Dicke model of 2 + 1 qubits with a direct dipole coupling

Qubits with Pauli matrices X, Y, Z form groups of N = 2 and 1, and Σₛ sums over group s. They couple to an untruncated mode through q = a + a† and yₛ = ΣₛXᵢ/√Nₛ. In units of a's quantum,
H = a†a + 0.125Σ₁Zᵢ + Σ₂Zᵢ + 0.25qy₁ + 0.2qy₂ + 0.5y₁².
Enclose the ground energy E over all spin sectors, and ⟨q²⟩.

Bounds and percentage ranges are rounded outwards (lower ends down, upper ends up), and product states' energies are rounded up. Gaps and percentage errors come from the printed numbers.

With |A|² = A†A, a†a = |a − a†|²/4 + q²/4 − 1/2, so the commuting coordinates x = (q, y₁, y₂) have the potential xᵀKx/4, with K = [1, 0.5, 0.4; 0.5, 2, 0; 0.4, 0, 0]. The qubits' splittings are Δ = 0.25, 2. If each group were an oscillator (Holstein–Primakoff), the squared frequencies would be the eigenvalues of diag(1, 0.25, 2)(K + diag(0, 0.25, 2)), so z³ − 5.5625z² + 6.43z − 1.82 = 0 and z ≈ 0.432, 1.03, 4.10. The unrounded roots estimate E as (Σ√z − 3.25)/2 − 1.25 ≈ −1.026848. A product state with ⟨X⟩ = 0, 0, and each mode in its best Gaussian state, gives E ≤ −0.7500. Ritz's method on 186 permutation-symmetric states about it gives E ≤ −1.0762, a gain of C ≈ 0.326.

From below, subtract |A|²/4 for one operator A on each mode and each qubit, as if the ground state were a Gaussian in x.
For a: A = (a − a†) + 0.97q + 0.42y₁ + 0.14y₂. Its commutator leaves (0.97 − 1)/2 = −0.015.
For a qubit of group 1: A = −icY + 0.09(X − y₁/√2) + (0.07q + 1.35y₁)/√2. Its own X has the weight 0.09 + (1.35 − 0.09)/2 = 0.72, so c = 0.25/0.72 ≈ 0.34722 makes the commutator supply 0.125Z. In the sum over the group, Σ(X − y/√N)² = N − y² and its cross terms cancel, so the group costs 2(c² + 0.09²)/4 ≤ 0.0644.
For the single qubit: A = −icY + 0.19q − 0.04y₁ + 1.42y₂, with c = 2/1.42. Adding 1.44²(y₂² − 1)/4 = 0 makes its cost (c² + 1.44²)/4 ≤ 1.0144.
Let W's rows be the linear forms in x that end each A. What is left of K is
K + diag(0, 0.09², 1.44²) − WᵀW = [0.0181, 0.0057, −0.0056; 0.0057, 0.0076, −0.002; −0.0056, −0.002, 0.0376].
That is positive semidefinite, with the nonzero pivots 0.018, 0.0058, 0.036, so E ≥ −0.015 − 0.0644 − 1.0144 = −1.0938.

With more digits, and with parts of W left out:
restriction | lower bound | gap/C | time
no x in the mode's A (adiabatic) | −1.560 | 1.5 | 10 ms
W diagonal | −1.400 | 0.99 | 20 ms
no q in the qubits' A | −1.107 | 0.094 | 10 ms
no y in the mode's A | −1.113 | 0.11 | 10 ms
no restriction | −1.0790 | 0.0086 | 20 ms
The oscillator estimate is too high by 15% to 16% of C.

Re-optimized squares give H + 0.05q² ≥ −1.0285 and H − 0.05q² ≥ −1.1357. Subtracting E ≤ −1.0762 and dividing shows 0.954 ≤ ⟨q²⟩ ≤ 1.19 in the ground state, where a's vacuum has 1.

With one thing changed, and C taken afresh in each row:
change | product state's ⟨X⟩ | its energy | oscillator estimate | E | gap/C
mode–qubit couplings × 0.25 | 0, 0 | −0.75000 | −1.00158 | [−1.06020, −1.06005] | 4.8e-4
× 0.5 | 0, 0 | −0.75000 | −1.00640 | [−1.06378, −1.06318] | 0.0019
× 0.75 | 0, 0 | −0.7500 | −1.0147 | [−1.0700, −1.0685] | 0.0047
× 1.5 | 0, 0 | −0.7500 | −1.0664 | [−1.1083, −1.1004] | 0.023
× 2 | 0.754, 0.508 | −0.783 | −1.144 | [−1.167, −1.146] | 0.058
each N × 4 | 0, 0 | −4.5000 | −4.7768 | [−4.7845, −4.7771] | 0.027
each N × 20 | 0, 0 | −24.5000 | −24.7768 | [−24.7782, −24.7768] | 0.0051